Where Temple's bound loses for ¹A′, ³A′ and ³A″ in BeLiHe⁷⁺ (isosceles triangle with apex angle 90°, R = 0.8 bohr)

Two electrons move in the continuum around fixed nuclei: Be and He are each a distance R from Li, at an angle of 90°, where R = 0.8. In atomic units Ĥ = h₁ + h₂ + 1/r₁₂, with h = −∇²/2 − 4/r_Be − 3/r_Li − 2/r_He. Energies omit the nuclear repulsion, 6/0.8 + 12/0.8 + 8/1.1314 ≈ 29.571. The point group is Cs, with Be at (0.48, 0, 0), Li at (−0.26, −0.30, 0) and He at (−0.56, 0.45, 0). In each of the sectors ¹A′ (totally symmetric), ³A′ and ³A″ (transforming like z), the levels are E₀ ≤ E₁ ≤ …, with each multiplet counted once. How is a trial function's residual spread over kinetic energy, and what does weighting it gain?

Bounds are rounded outwards (lower ones and ρ down, upper ones up), and gaps and percentages come from the printed numbers. Gaps, w and w·m are rounded up, and shares of ‖r‖² down.

Certified lower bounds on the levels of h include −14.096 (1a′), −10.707 (2a′), −7.907 (3a′), −6.678 (1a″), −5.610 (4a′), −4.345 (2a″) and −3.982 (3a″). Their sums bound the levels of Ĥ, as the repulsion is positive. Bazley's projection, 1/r₁₂ ≥ (Q r₁₂ Q)⁻¹ with Q spanned by the pairs of 37 orbitals, restores part of it:

sector | some low configurations without repulsion | Bazley's E₀ ≥ | Bazley's E₁ ≥
¹A′ | (1a′)² −28.192, 1a′ 2a′ −24.803, 1a′ 3a′ −22.003 | −26.318 | −22.946
³A′ | 1a′ 2a′ −24.803, 1a′ 3a′ −22.003, 1a′ 4a′ −19.706 | −23.661 | −20.992
³A″ | 1a′ 1a″ −20.774, 1a′ 2a″ −18.441, 1a′ 3a″ −18.078 | −19.714 | −17.626

For a normalized ψ of K symmetrized correlated Gaussians, λ = ⟨Ĥ⟩ is an upper bound and r = (Ĥ − λ)ψ is the residual. If λ < ρ ≤ E₁, then (Ĥ − E₀)(Ĥ − ρ) ≥ 0, which gives Temple's E₀ ≥ λ − ‖r‖²/(ρ − λ). Even with half its kinetic energy, h is certified to stay above −24. So with T the electrons' kinetic energy and any s > 0, Ĥ + c ≥ (T + s)/2 for c = 48 + s/2. Dividing the product by Ĥ + c discounts the residual's short wavelengths, and gives the weighted bound E₀ ≥ λ − μ(ρ + c)/(ρ − λ) for a certified μ ≥ 2⟨r|(T + s)⁻¹|r⟩. Both norms are rounded up far enough to cover the rounding of λ.

Both norms come from m(t) = ⟨r|exp(−tT)|r⟩, in which kinetic energies above about 1/t are damped: ‖r‖² = m(0), and μ must be at least 2∫exp(−st)m(t)dt over t > 0. That integrand is convex, so trapezoids overestimate it, and any μ ≥ Σ w·m will do. The weight w is exp(−st) times the lengths of the intervals beside t, with 2/s for the unbounded one. Each sector's first table has m for several bases, and that sum for the largest, all rounded up. Its second compares some smaller bases' gaps with their error, estimated by the height δ of their λ above the best one.

¹A′ has ρ = −22.946, s = 10 and c = 53:

t | m, K = 16 | m, K = 64 | m, K = 256 | w | w·m
0 | 40.5 | 8.92 | 1.49 | 1.00×10⁻⁶ | 1.49×10⁻⁶
1×10⁻⁶ | not computed | not computed | 0.129 | 5.00×10⁻⁶ | 6.45×10⁻⁷
5×10⁻⁶ | not computed | not computed | 0.0414 | 1.90×10⁻⁵ | 7.87×10⁻⁷
2×10⁻⁵ | not computed | 1.27 | 0.0157 | 9.50×10⁻⁵ | 1.50×10⁻⁶
0.0001 | 14.7 | 0.469 | 0.00547 | 0.000480 | 2.63×10⁻⁶
0.0005 | 5.65 | 0.148 | 0.00190 | 0.00190 | 3.61×10⁻⁶
0.002 | 2.08 | 0.0466 | 0.000737 | 0.00932 | 6.87×10⁻⁶
0.01 | 0.478 | 0.0112 | 0.000187 | 0.0435 | 8.14×10⁻⁶
0.05 | 0.0664 | 0.00153 | 2.30×10⁻⁵ | 0.116 | 2.67×10⁻⁶
0.2 | 0.00901 | 0.000141 | 1.94×10⁻⁶ | 0.0474 | 9.20×10⁻⁸

The sum is at most 2.85×10⁻⁵. With μ = 2.85×10⁻⁵ and λ = −26.172373 the gap is 2.85×10⁻⁵·30.054/3.226373 ≤ 0.000266, against Temple's 1.49/3.226373 ≤ 0.462. So E₀ ∈ [−26.172639, −26.172373].

K | λ | δ | ‖r‖² | μ | Temple gap/δ | weighted gap/δ
1 | −24.167 | 2.01 | 115 | 2.78 | 47 | 34
2 | −25.271 | 0.901 | 110 | 1.31 | 53 | 19
4 | −25.804 | 0.368 | 84.3 | 0.581 | 80 | 17
8 | −26.053 | 0.119 | 62.4 | 0.231 | 169 | 19
16 | −26.140 | 0.0324 | 40.5 | 0.0702 | 391 | 20

³A′ has ρ = −20.992, s = 10 and c = 53:

t | m, K = 16 | m, K = 64 | m, K = 256 | w | w·m
0 | 36.5 | 9.20 | 1.55 | 1.00×10⁻⁶ | 1.55×10⁻⁶
1×10⁻⁶ | not computed | not computed | 0.141 | 5.00×10⁻⁶ | 7.05×10⁻⁷
5×10⁻⁶ | not computed | not computed | 0.0500 | 1.90×10⁻⁵ | 9.50×10⁻⁷
2×10⁻⁵ | not computed | 1.38 | 0.0183 | 9.50×10⁻⁵ | 1.74×10⁻⁶
0.0001 | 12.4 | 0.506 | 0.00624 | 0.000480 | 3.00×10⁻⁶
0.0005 | 5.10 | 0.145 | 0.00209 | 0.00190 | 3.98×10⁻⁶
0.002 | 1.93 | 0.0475 | 0.000788 | 0.00932 | 7.35×10⁻⁶
0.01 | 0.436 | 0.0118 | 0.000192 | 0.0435 | 8.36×10⁻⁶
0.05 | 0.0614 | 0.00152 | 2.26×10⁻⁵ | 0.116 | 2.63×10⁻⁶
0.2 | 0.00690 | 0.000145 | 2.06×10⁻⁶ | 0.0474 | 9.77×10⁻⁸

The sum is at most 3.04×10⁻⁵. With μ = 3.04×10⁻⁵ and λ = −23.623801 the gap is 3.04×10⁻⁵·32.008/2.631801 ≤ 0.000370, against Temple's 1.55/2.631801 ≤ 0.589. So E₀ ∈ [−23.624171, −23.623801].

K | λ | δ | ‖r‖² | μ | Temple gap/δ | weighted gap/δ
1 | −21.696 | 1.93 | 115 | 2.76 | 85 | 65
2 | −22.660 | 0.964 | 109 | 1.37 | 68 | 27
4 | −23.298 | 0.326 | 81.9 | 0.494 | 109 | 21
8 | −23.495 | 0.129 | 71.9 | 0.247 | 223 | 24
16 | −23.592 | 0.0318 | 36.5 | 0.0637 | 441 | 25

³A″ has ρ = −17.626, s = 10 and c = 53:

t | m, K = 16 | m, K = 64 | m, K = 256 | w | w·m
0 | 19.8 | 4.99 | 1.63 | 5.00×10⁻⁶ | 8.15×10⁻⁶
5×10⁻⁶ | not computed | not computed | 0.0671 | 2.00×10⁻⁵ | 1.35×10⁻⁶
2×10⁻⁵ | not computed | 0.704 | 0.0344 | 9.50×10⁻⁵ | 3.27×10⁻⁶
0.0001 | 5.70 | 0.285 | 0.0144 | 0.000480 | 6.92×10⁻⁶
0.0005 | 1.99 | 0.108 | 0.00534 | 0.00190 | 1.02×10⁻⁵
0.002 | 0.939 | 0.0450 | 0.00236 | 0.00932 | 2.20×10⁻⁵
0.01 | 0.298 | 0.0139 | 0.000775 | 0.0435 | 3.38×10⁻⁵
0.05 | 0.0481 | 0.00217 | 0.000126 | 0.116 | 1.47×10⁻⁵
0.2 | 0.00601 | 0.000212 | 1.38×10⁻⁵ | 0.0474 | 6.55×10⁻⁷

The sum is at most 0.000102. With μ = 0.000102 and λ = −19.68177 the gap is 0.000102·35.374/2.05577 ≤ 0.00176, against Temple's 1.63/2.05577 ≤ 0.793. So E₀ ∈ [−19.68353, −19.68177].

K | λ | δ | ‖r‖² | μ | Temple gap/δ | weighted gap/δ
1 | −18.164 | 1.52 | 54.8 | 1.78 | 67 | 77
2 | −19.082 | 0.600 | 65.4 | 0.782 | 75 | 32
4 | −19.455 | 0.227 | 49.3 | 0.333 | 119 | 28
8 | −19.606 | 0.0758 | 32.0 | 0.122 | 213 | 29
16 | −19.662 | 0.0198 | 19.8 | 0.0361 | 491 | 32

At most 2.72 m(t) of ‖r‖² can lie at kinetic energies T < 1/t, so the rest lies higher. That share is shown for the largest basis, using a lower bound on its ‖r‖². The table also gives the factors by which the error and the two norms fall as K grows, and the enclosure's width relative to the ionization energy (the ion's ground energy, from a separate trial function, less this level's upper bound: −14.084 + 26.172 = 12.088 for ¹A′, −14.084 + 23.623 = 9.539 for ³A′, −14.084 + 19.681 = 5.597 for ³A″).

sector | share of ‖r‖² | K | δ falls by | μ by | ‖r‖² by | width | seconds for the largest basis
¹A′ | 1 − 2.72·0.129/1.48 ≥ 76% at T > 1000000 | 4 → 16 | 11 | 8.3 | 2.1 | 0.0022% | 31
³A′ | 1 − 2.72·0.141/1.54 ≥ 75% at T > 1000000 | 4 → 16 | 10 | 7.8 | 2.2 | 0.0039% | 31
³A″ | 1 − 2.72·0.0671/1.61 ≥ 88% at T > 200000 | 4 → 16 | 11 | 9.2 | 2.5 | 0.031% | 49